# A lower bound from local energies: one Si–Cl σ bond and two lone pairs of dichlorosilane with its Si–Cl3 bond stretched to 3.90 Å

Dichlorosilane (Cl₂H₂Si, SMILES Cl[SiH2]Cl, with its heavy atoms numbered from the left), with its Si–Cl3 bond stretched from 2.01 to 3.90 Å. We keep 6 electrons in 4 atom-centred combinations of RHF/6-31G* orbitals, and freeze the other 44. They are 1 = s(Cl3), 2 = p(Si→Cl3), 3 = p(Cl3→Si), 4 = p(Cl3). Only the Coulomb integrals (pp|qq) and the larger exchange integrals (pq|pq) are kept, and the mean field of the others is included in h.

H = Σ h_pq E_pq + ½ Σ (pq|rs) (E_pq E_rs − δ_qr E_ps), where E_pq = a†_p↑ a_q↑ + a†_p↓ a_q↓. It is defined by these rounded integrals, in units of 5 millihartree, with h_pq = h_qp and (pq|rs) = (qp|rs) = (rs|pq). Any others are zero.
h11 = −644, h22 = −202, h33 = −494, h44 = −510, h12 = −6, h13 = −11, h23 = −11
(11|11) = 115, (11|22) = 29, (11|33) = 98, (11|44) = 103, (22|22) = 74, (22|33) = 34, (22|44) = 30, (33|33) = 95, (33|44) = 88, (44|44) = 103
(13|13) = 20, (14|14) = 22, (34|34) = 5

Proved bounds are rounded outwards, and the gaps between them come from the printed numbers. Means, estimates and other approximate numbers below are rounded one at a time, so a list of them can miss its exact total in the last digit, and one that shows as zero may just be small. The bounds and gains that are used to compare choices come from unrounded coefficients, so a proof with rounded ones can differ from them. Choices that are combined are tuned again together, so their gains do not simply add.

The aim is to bound the lowest energy E with three up and three down electrons from below, using only a guess at the sizes of the ground state's amplitudes.

## A trial state

For an upper bound use a Gutzwiller state ψ. Start from the determinant with these molecular orbitals, given as unnormalized combinations of orbitals 1 to 4:
two electrons in each of (1, 0, 0, 0), (0, 1, 2, 0) and (0, 0, 0, 1)
Expand it in occupations of the original orbitals, and multiply each term by g_p for every doubly occupied p, with g = (1, 0.4, 0.7, 1).
Let z1 be the number of electrons in orbital 1 minus one, m1 its up electrons minus its down electrons, and so on. Summing exactly over the determinants of ψ gives, after rounding,
⟨z⟩ ≈ (1.00, −0.48, 0.48, 1.00)
⟨z²⟩ ≈ (1.00, 0.50, 0.50, 1.00)
The off-diagonal elements of h contribute −17.60 to its energy and the rest of H −1918.95, both rounded up, so E ≤ −1936.55.

## One square for each pair of determinants

Choose any positive number u_I for each determinant I. If H connects I and J by the element t, take the vector v = u_J |I⟩ ± u_I |J⟩, with the sign of t. The nonnegative operator |t| v v†/(u_I u_J) has that same element, and has |t| u_J/u_I and |t| u_I/u_J on its diagonal. Subtracting one of these for every such pair leaves a diagonal operator, with the values
e_I = H_II − Σ_J |H_IJ| u_J/u_I, summed over J ≠ I.
So E is at least the lowest of these local energies, which is Barta's inequality. The off-diagonal elements of H are the h_pq, for an electron that moves between p and q, and the exchange integrals (pq|pq), for two opposite spins that change places or a pair that moves. Measure the local energies from −1921, the lowest H_II, and write a determinant by what each orbital holds.

Taking every u = 1 gives Gershgorin's bound.

The lowest local energies are those of these determinants, and of any with the same sum:
|2022⟩: 0 − 2·11 − 2·6 = −34
|2↑↓2⟩: 2 − 3·11 − 6 = −37
|2↑2↓⟩: 6 − 11 − 6 = −11
So E ≥ −1921 − 37 = −1958. The mean local energy, weighted by u², is about 88.69.
That mean is the energy of u itself when the signs are ignored, so no choice of u can give a bound above it.

## Improving the guess

Raising u for a determinant raises its own local energy and lowers its neighbours'. So u should grow where the local energy is lowest. Take u to be a product of factors g^f, like a Jastrow factor, where each f is a simple function of the occupations. These are the families to try:
- each orbital's charge: z1, z2, z3, z4
- Gutzwiller factors: z1², z2², z3², z4²
- spins across the strong hops: m1 m2, m1 m3, m2 m3
- charges across the strong hops: z1 z2, z1 z3, z2 z3
- both ends of a strong hop charged: z1² z2², z1² z3², z2² z3²
- other pairs of charges: z1 z4, z2 z4, z3 z4
- other coupled spins: m1 m4, m3 m4
A family is promising if it accounts for much of the variation in the local energy. So each round shows the share of its variance, weighted by u², that a least-squares fit gains from the family. But the bound depends only on the lowest local energies, so a family helps only if it tells those determinants from their neighbours. The last column is the lowest local energy with that family added, when all the g are tuned to make it highest (computed, not proved). We take the best by that column, for up to four rounds. After each choice we tune the g with a preference for values near 1, round them, and then adjust them in steps of 0.01 to raise the bound. That preference, as well as the rounding, can leave the bound below the value in the table.

## Round 1

| family | share of the variance | lowest local energy |
| --- | --- | --- |
| each orbital's charge | 97% | −24.6 |
| Gutzwiller factors | 60% | −23.3 |
| spins across the strong hops | 30% | −23.3 |
| charges across the strong hops | 69% | −32.3 |
| both ends of a strong hop charged | 32% | −35.9 |
| other pairs of charges | 67% | −24.6 |
| other coupled spins | 21% | −37.0 |

Take Gutzwiller factors. Tuning, rounding and adjusting the g gives
u = 5.6^(z1²) · 1.06^(z2²) · 0.96^(z3²)

The lowest local energies are those of these determinants, and of any with the same sum, where the ratios are shown rounded:
|2022⟩: 0 − 22·0.983 − 12·0.168 ≈ −23.64
|2↑↓2⟩: 2 − 22·1.018 − 11·0.171 − 6·0.189 ≈ −23.41
|↑↓22⟩: 124 − 12·5.936 − 11·5.833 − 11·1.104 ≈ −23.54
So E ≥ −1921 − 23.65 = −1944.65. The mean local energy, weighted by u², is about 60.53.

## Round 2

| family | share of the variance | lowest local energy |
| --- | --- | --- |
| each orbital's charge | 66% | −17.1 |
| spins across the strong hops | 0% | −23.3 |
| charges across the strong hops | 65% | −17.6 |
| both ends of a strong hop charged | 0% | −23.3 |
| other pairs of charges | 64% | −17.1 |
| other coupled spins | 0% | −23.3 |

Take each orbital's charge. Tuning, rounding and adjusting the g gives
u = 2.11^(z1²) · 0.76^(z2²) · 0.7^(z3²) · 2.35^(z1) · 0.39^(z2) · 1.01^(z3) · 1.09^(z4)

The lowest local energies are those of these determinants, and of any with the same sum, where the ratios are shown rounded:
|2022⟩: 0 − 22·0.726 − 12·0.103 ≈ −17.21
|2↑↓2⟩: 2 − 11·1.3777 − 11·0.2054 − 11·0.1426 − 6·0.0598 ≈ −17.34
|↑↓22⟩: 124 − 11·7.013 − 6·9.663 − 11·0.419 − 6·0.266 ≈ −17.33
So E ≥ −1921 − 17.35 = −1938.35. The mean local energy, weighted by u², is about −10.53.

## Round 3

| family | share of the variance | lowest local energy |
| --- | --- | --- |
| spins across the strong hops | 0% | −17.1 |
| charges across the strong hops | 0% | −17.1 |
| both ends of a strong hop charged | 0% | −17.1 |
| other pairs of charges | 0% | −17.1 |
| other coupled spins | 0% | −17.1 |

None of these beats the previous table's best by more than 2 millihartree, so stop.

## Where the slack is

The bound is about 1.80 below the upper bound. In ψ the squares account for 1.72 of that, and local energies above the lowest for 0.08. A perfect u would give about −1938.12 (computed, not proved), which is the lowest energy if every off-diagonal element of H is made negative. The rest of the way to E is the price of ignoring the signs, which can't all be favourable around every loop of moves.

## Result

So −1938.35 ≤ E ≤ −1936.55 is proved for this Hamiltonian. The window is 1.80 wide (about 9.0 millihartree). Diagonalizing in floating point gives E ≈ −1936.62, which isn't part of the proof.

# The same method for one C–H σ bond and one C–N σ bond of diazirine with its C–H5 bond stretched to 2.30 Å

Diazirine (CH₂N₂, SMILES C1N=N1, with its heavy atoms numbered from the left), with its C–H5 bond stretched from 1.08 to 2.30 Å. Bond lengths in Å: C–N3 1.44. We keep 4 electrons in 4 atom-centred combinations of RHF/6-31G orbitals, and freeze the other 18. They are 1 = sp(C→N3), 2 = sp(N3→C), 3 = sp(C→H5), 4 = s(H5). Only the Coulomb integrals (pp|qq) and the larger exchange integrals (pq|pq) are kept, and the mean field of the others is included in h. Off-diagonal elements of h that are smaller than 20 millihartree are dropped.

H = Σ h_pq E_pq + ½ Σ (pq|rs) (E_pq E_rs − δ_qr E_ps), where E_pq = a†_p↑ a_q↑ + a†_p↓ a_q↓. It is defined by these rounded integrals, in units of 10 millihartree, with h_pq = h_qp and (pq|rs) = (qp|rs) = (rs|pq). Any others are zero.
h11 = −178, h22 = −172, h33 = −164, h44 = −117, h12 = −39, h13 = −5, h34 = −9
(11|11) = 75, (11|22) = 47, (11|33) = 57, (11|44) = 23, (22|22) = 89, (22|33) = 34, (22|44) = 19, (33|33) = 63, (33|44) = 28, (44|44) = 61
(13|13) = 5

The aim is to bound the lowest energy E with two up and two down electrons from below, using only a guess at the sizes of the ground state's amplitudes.

## A trial state

For an upper bound use a Gutzwiller state ψ. Start from the determinant with these molecular orbitals, given as unnormalized combinations of orbitals 1 to 4:
two electrons in each of (14, 20, 1, −1) and (1, 0, 9, 20)
Expand it in occupations of the original orbitals, and multiply each term by g_p for every doubly occupied p, with g = (1, 0.65, 1, 0.2).
Summing exactly over the determinants of ψ gives, after rounding,
⟨z⟩ ≈ (−0.11, 0.11, 0.00, 0.00)
⟨z²⟩ ≈ (0.41, 0.40, 0.17, 0.17)
The off-diagonal elements of h contribute −89.748 to its energy and the rest of H −406.823, both rounded up, so E ≤ −496.57.

## One square for each pair of determinants

The off-diagonal elements of H are the h_pq, for an electron that moves between p and q, and the exchange integrals (pq|pq), for two opposite spins that change places or a pair that moves. Measure the local energies from −428, the lowest H_II, and write a determinant by what each orbital holds.

Taking every u = 1 gives Gershgorin's bound.

The lowest local energies are those of these determinants, and of any with the same sum:
|↑↓↑↓⟩: 0 − 2·39 − 2·9 = −96
|↑↓↓↑⟩: 5 − 2·39 − 2·9 − 3·5 = −106
|02↑↓⟩: 26 − 2·39 − 2·9 − 5 = −75
So E ≥ −428 − 106 = −534. The mean local energy, weighted by u², is about −32.22.

## Improving the guess

Take u to be a product of factors g^f, like a Jastrow factor, where each f is a simple function of the occupations. These are the families to try:
- each orbital's charge: z1, z2, z3, z4
- Gutzwiller factors: z1², z2², z3², z4²
- spins across the strong hops: m1 m2
- charges across the strong hops: z1 z2
- both ends of a strong hop charged: z1² z2²
- other pairs of charges: z1 z3, z1 z4, z2 z3, z3 z4
- other coupled spins: m1 m3, m3 m4
The last column is the lowest local energy with that family added, when all the g are tuned to make it highest (computed, not proved).

## Round 1

| family | share of the variance | lowest local energy |
| --- | --- | --- |
| each orbital's charge | 4% | −106.0 |
| Gutzwiller factors | 31% | −88.3 |
| spins across the strong hops | 34% | −90.2 |
| charges across the strong hops | 20% | −92.5 |
| both ends of a strong hop charged | 2% | −92.5 |
| other pairs of charges | 49% | −89.4 |
| other coupled spins | 33% | −87.0 |

Take other coupled spins. Tuning, rounding and adjusting the g gives
u = 0.47^(m3 m4)

The lowest local energies are those of these determinants, and of any with the same sum, where the ratios are shown rounded:
|↑↓↑↓⟩: 0 − 78·1.00 − 18·0.47 ≈ −86.46
|↑↓↓↑⟩: 5 − 78·1.00 − 28·0.47 − 5·0.22 ≈ −87.26
|0220⟩: 44 − 93·1.0000 − 18·2.1277 ≈ −87.30
So E ≥ −428 − 87.3 = −515.3. The mean local energy, weighted by u², is about −51.04.

## Round 2

| family | share of the variance | lowest local energy |
| --- | --- | --- |
| each orbital's charge | 5% | −86.4 |
| Gutzwiller factors | 31% | −81.4 |
| spins across the strong hops | 25% | −83.9 |
| charges across the strong hops | 0% | −85.3 |
| both ends of a strong hop charged | 15% | −84.9 |
| other pairs of charges | 43% | −84.5 |

Take Gutzwiller factors. Tuning, rounding and adjusting the g gives
u = 0.99^(m1 m3) · 0.36^(m3 m4) · 1.14^(z1²) · 0.75^(z2²) · 1.43^(z3²) · 1.51^(z4²)

The lowest local energies are those of these determinants, and of any with the same sum, where the ratios are shown rounded:
|↑↓↑↓⟩: 0 − 78·0.86364 − 18·0.78520 ≈ −81.50
|02↑↓⟩: 26 − 39·1.1814 − 39·1.1579 − 18·0.7773 − 5·0.4516 ≈ −81.48
|0220⟩: 44 − 78·1.1696 − 18·1.2864 − 10·0.6196 − 5·1.0000 ≈ −81.58
So E ≥ −428 − 81.58 = −509.58. The mean local energy, weighted by u², is about −46.95.

## Round 3

| family | share of the variance | lowest local energy |
| --- | --- | --- |
| each orbital's charge | 3% | −77.4 |
| spins across the strong hops | 0% | −81.4 |
| charges across the strong hops | 40% | −77.6 |
| both ends of a strong hop charged | 1% | −78.3 |
| other pairs of charges | 44% | −73.8 |

Take other pairs of charges. Tuning, rounding and adjusting the g gives
u = 1.02^(m1 m3) · 0.29^(m3 m4) · 1.1^(z1²) · 0.78^(z2²) · 0.8^(z3²) · 0.95^(z4²) · 1.66^(z1 z3) · 1.21^(z1 z4) · 1.58^(z2 z3) · 0.48^(z3 z4)

The lowest local energies are those of these determinants, and of any with the same sum, where the ratios are shown rounded:
|02↑↓⟩: 26 − 39·1.18881 − 39·1.14265 − 9·0.52882 − 9·0.39869 − 5·0.13349 ≈ −73.94
|0220⟩: 44 − 78·1.012 − 18·1.891 − 10·0.464 − 5·0.063 ≈ −73.93
|0202⟩: 76 − 78·1.3423 − 18·2.5082 ≈ −73.85
So E ≥ −428 − 73.95 = −501.95. The mean local energy, weighted by u², is about −65.65.

## Round 4

| family | share of the variance | lowest local energy |
| --- | --- | --- |
| each orbital's charge | 20% | −69.7 |
| spins across the strong hops | 0% | −73.8 |
| charges across the strong hops | 0% | −73.8 |
| both ends of a strong hop charged | 1% | −73.2 |

Take each orbital's charge. Tuning, rounding and adjusting the g gives
u = 1.02^(m1 m3) · 0.3^(m3 m4) · 1.08^(z1²) · 0.74^(z2²) · 0.79^(z3²) · 0.96^(z4²) · 1.64^(z1 z3) · 1.19^(z1 z4) · 1.58^(z2 z3) · 0.49^(z3 z4) · 0.98^(z1) · 1.1^(z2) · 0.98^(z3) · 0.95^(z4)

The lowest local energies are those of these determinants, and of any with the same sum, where the ratios are shown rounded:
|↑↓↑↓⟩: 0 − 39·0.8795 − 39·0.6981 − 9·0.4696 − 9·0.4413 ≈ −69.72
|02↑↓⟩: 26 − 39·1.1370 − 39·1.0929 − 9·0.5491 − 9·0.3926 − 5·0.1389 ≈ −70.14
|0220⟩: 44 − 78·0.9723 − 18·1.8210 − 10·0.4911 − 5·0.0679 ≈ −69.87
So E ≥ −428 − 70.14 = −498.14. The mean local energy, weighted by u², is about −66.05.

## Where the slack is

The bound is about 1.57 below the upper bound. In ψ the squares account for 0.89 of that, and local energies above the lowest for 0.68. A perfect u would make all the local energies equal, and give about −497.00 (computed, not proved), which is the lowest energy if every off-diagonal element of H is made negative. The rest of the way to E is the price of ignoring the signs, which can't all be favourable around every loop of moves.

## Result

So −498.14 ≤ E ≤ −496.57 is proved for this Hamiltonian. The window is 1.57 wide (about 16 millihartree). Diagonalizing in floating point gives E ≈ −496.88, which isn't part of the proof.

# The same method for 6 electrons in 5 orbitals of the molecule NN=CC=S with the three bonds at C4 in one plane

The molecule C₂H₄N₂S (SMILES NN=CC=S, with its heavy atoms numbered from the left), with the three bonds at C4 in one plane. Bond lengths in Å: C3–C4 1.41; C4–S 1.63. We keep 6 electrons in 5 atom-centred combinations of RHF/6-31G orbitals, and freeze the other 40. They are 1 = sp(C3→C4), 2 = sp(C4→C3), 3 = p(C4), 4 = p(S), 5 = p′(S). Only the Coulomb integrals (pp|qq) and the larger exchange integrals (pq|pq) are kept, and the mean field of the others is included in h.

H = Σ h_pq E_pq + ½ Σ (pq|rs) (E_pq E_rs − δ_qr E_ps), where E_pq = a†_p↑ a_q↑ + a†_p↓ a_q↓. It is defined by these rounded integrals, in units of 10 millihartree, with h_pq = h_qp and (pq|rs) = (qp|rs) = (rs|pq). Any others are zero.
h11 = −199, h22 = −230, h33 = −208, h44 = −198, h55 = −200, h12 = −53, h15 = 2, h25 = −8, h34 = −12
(11|11) = 84, (11|22) = 53, (11|33) = 40, (11|44) = 22, (11|55) = 21, (22|22) = 83, (22|33) = 60, (22|44) = 27, (22|55) = 27, (33|33) = 58, (33|44) = 27, (33|55) = 26, (44|44) = 46, (44|55) = 41, (55|55) = 47
(23|23) = 6, (45|45) = 3

The aim is to bound the lowest energy E with three up and three down electrons from below, using only a guess at the sizes of the ground state's amplitudes.

## A trial state

For an upper bound use a Gutzwiller state ψ. Start from the determinant with these molecular orbitals, given as unnormalized combinations of orbitals 1 to 5:
two electrons in each of (20, 19, 0, 0, 0), (0, 0, 13, 20, 0) and (−1, 1, 0, 0, 20)
Expand it in occupations of the original orbitals, and multiply each term by g_p for every doubly occupied p, with g = (0.8, 0.95, 0.65, 0.65, 0.85).
Summing exactly over the determinants of ψ gives, after rounding,
⟨z⟩ ≈ (−0.02, 0.04, −0.26, 0.26, 0.99)
⟨z²⟩ ≈ (0.43, 0.43, 0.37, 0.37, 0.99)
The off-diagonal elements of h contribute −127.97 to its energy and the rest of H −716.53, both rounded up, so E ≤ −844.50.

## One square for each pair of determinants

The off-diagonal elements of H are the h_pq, for an electron that moves between p and q, and the exchange integrals (pq|pq), for two opposite spins that change places or a pair that moves. Measure the local energies from −738, the lowest H_II, and write a determinant by what each orbital holds.

Taking every u = 1 gives Gershgorin's bound.

The lowest local energies are those of these determinants, and of any with the same sum:
|↑↓↓↑2⟩: 0 − 2·53 − 2·12 − 8 − 2 = −140
|↑↓↓2↑⟩: 3 − 2·53 − 2·8 − 12 = −131
|↑↓↑↓2⟩: 6 − 2·53 − 2·12 − 8 − 6 − 2 = −140
So E ≥ −738 − 140 = −878. The mean local energy, weighted by u², is about −34.08.

## Improving the guess

Take u to be a product of factors g^f, like a Jastrow factor, where each f is a simple function of the occupations. These are the families to try:
- each orbital's charge: z1, z2, z3, z4, z5
- Gutzwiller factors: z1², z2², z3², z4², z5²
- spins across the strong hops: m1 m2
- charges across the strong hops: z1 z2
- both ends of a strong hop charged: z1² z2²
- other pairs of charges: z1 z3, z2 z3, z2 z4, z2 z5, z4 z5
- other coupled spins: m1 m5, m2 m3, m2 m5, m3 m4, m4 m5
The last column is the lowest local energy with that family added, when all the g are tuned to make it highest (computed, not proved).

## Round 1

| family | share of the variance | lowest local energy |
| --- | --- | --- |
| each orbital's charge | 55% | −134.8 |
| Gutzwiller factors | 14% | −120.7 |
| spins across the strong hops | 20% | −127.6 |
| charges across the strong hops | 37% | −129.1 |
| both ends of a strong hop charged | 3% | −129.1 |
| other pairs of charges | 14% | −140.0 |
| other coupled spins | 4% | −128.9 |

Take Gutzwiller factors. Tuning, rounding and adjusting the g gives
u = 1.17^(z1²) · 0.76^(z2²) · 0.62^(z3²) · 1.49^(z4²) · 2.02^(z5²)

The lowest local energies are those of these determinants, and of any with the same sum, where the ratios are shown rounded:
|↑↓↓2↑⟩: 3 − 106·0.8892 − 16·1.5352 − 12·0.4161 ≈ −120.81
|20↑↓2⟩: 31 − 106·1.1246 − 24·0.9238 − 16·0.6514 ≈ −120.80
|02022⟩: 32 − 106·1.12461 − 24·1.08249 − 6·1.00000 − 4·0.42312 ≈ −120.88
So E ≥ −738 − 120.89 = −858.89. The mean local energy, weighted by u², is about −30.05.

## Round 2

| family | share of the variance | lowest local energy |
| --- | --- | --- |
| each orbital's charge | 38% | −115.8 |
| spins across the strong hops | 9% | −119.7 |
| charges across the strong hops | 51% | −116.9 |
| both ends of a strong hop charged | 2% | −119.2 |
| other pairs of charges | 16% | −114.6 |
| other coupled spins | 10% | −117.9 |

Take other pairs of charges. Tuning, rounding and adjusting the g gives
u = 1.06^(z1²) · 0.82^(z2²) · 0.54^(z3²) · 1.26^(z4²) · 1.46^(z5²) · 1.3^(z1 z3) · 1.19^(z2 z3) · 1.02^(z2 z4) · 0.95^(z2 z5) · 1.35^(z4 z5)

The lowest local energies are those of these determinants, and of any with the same sum, where the ratios are shown rounded:
|↑↓↓↑2⟩: 0 − 53·0.91495 − 53·0.82574 − 12·0.91854 − 12·0.50400 − 8·0.56164 − 2·0.72603 ≈ −115.27
|↑↓↑↓2⟩: 6 − 53·0.91495 − 53·0.82574 − 12·0.91854 − 12·0.50400 − 6·1.00000 − 8·0.56164 − 2·0.72603 ≈ −115.27
|20022⟩: 51 − 106·1.2179 − 24·1.2131 − 16·0.5038 ≈ −115.27
So E ≥ −738 − 115.28 = −853.28. The mean local energy, weighted by u², is about −32.10.

## Round 3

| family | share of the variance | lowest local energy |
| --- | --- | --- |
| each orbital's charge | 41% | −109.0 |
| spins across the strong hops | 7% | −112.1 |
| charges across the strong hops | 41% | −109.6 |
| both ends of a strong hop charged | 1% | −111.5 |
| other coupled spins | 8% | −110.2 |

Take each orbital's charge. Tuning, rounding and adjusting the g gives
u = 0.75^(z1²) · 1.15^(z2²) · 0.74^(z3²) · 0.87^(z4²) · 1.25^(z5²) · 1.33^(z1 z3) · 2.37^(z2 z3) · 1.92^(z2 z4) · 1.78^(z2 z5) · 0.58^(z4 z5) · 0.87^(z1) · 0.48^(z2) · 0.51^(z3) · 1.33^(z4) · 3.46^(z5)

The lowest local energies are those of these determinants, and of any with the same sum, where the ratios are shown rounded:
|↑↓↓↑2⟩: 0 − 53·0.87825 − 53·0.84703 − 12·0.97378 − 12·0.42564 − 8·0.12763 − 2·0.15087 ≈ −109.56
|↑↓↓2↑⟩: 3 − 53·0.9137 − 53·0.8142 − 8·1.7585 − 12·0.3262 − 8·0.3709 ≈ −109.53
|↑↓↑↓2⟩: 6 − 53·0.87825 − 53·0.84703 − 12·0.97378 − 6·1.00000 − 12·0.42564 − 8·0.12763 − 2·0.15087 ≈ −109.56
So E ≥ −738 − 109.56 = −847.56. The mean local energy, weighted by u², is about −74.04.

## Round 4

| family | share of the variance | lowest local energy |
| --- | --- | --- |
| spins across the strong hops | 43% | −108.7 |
| charges across the strong hops | 0% | −109.0 |
| both ends of a strong hop charged | 1% | −108.7 |
| other coupled spins | 44% | −107.1 |

Take other coupled spins. Tuning, rounding and adjusting the g gives
u = 0.72^(z1²) · 1.21^(z2²) · 1.23^(z3²) · 1.36^(z4²) · 1.54^(z5²) · 1.19^(z1 z3) · 1.67^(z2 z3) · 1.52^(z2 z4) · 1.44^(z2 z5) · 0.65^(z4 z5) · 0.85^(z1) · 0.58^(z2) · 0.59^(z3) · 1.34^(z4) · 2.65^(z5) · 1.56^(m1 m5) · 1.02^(m2 m3) · 1.43^(m2 m5) · 0.39^(m3 m4) · 1.04^(m4 m5)

The lowest local energies are those of these determinants, and of any with the same sum, where the ratios are shown rounded:
|↑↓↓↑2⟩: 0 − 53·0.8693 − 53·0.8392 − 12·0.9442 − 12·0.4333 − 8·0.1039 − 2·0.1091 ≈ −108.13
|20↑2↓⟩: 35 − 53·1.3247 − 53·1.0699 − 2·3.0100 − 8·0.6386 − 12·0.4147 ≈ −108.02
|20022⟩: 51 − 106·1.2216 − 24·1.1246 − 16·0.1656 ≈ −108.13
So E ≥ −738 − 108.13 = −846.13. The mean local energy, weighted by u², is about −92.85.

## Where the slack is

The bound is about 1.63 below the upper bound. In ψ the squares account for 0.61 of that, and local energies above the lowest for 1.01. Rounding accounts for the remaining 0.01. A perfect u would give about −844.86 (computed, not proved), which is the lowest energy if every off-diagonal element of H is made negative. The rest of the way to E is the price of ignoring the signs, which can't all be favourable around every loop of moves.

## Result

So −846.13 ≤ E ≤ −844.50 is proved for this Hamiltonian. The window is 1.63 wide (about 16 millihartree). Diagonalizing in floating point gives E ≈ −844.85, which isn't part of the proof.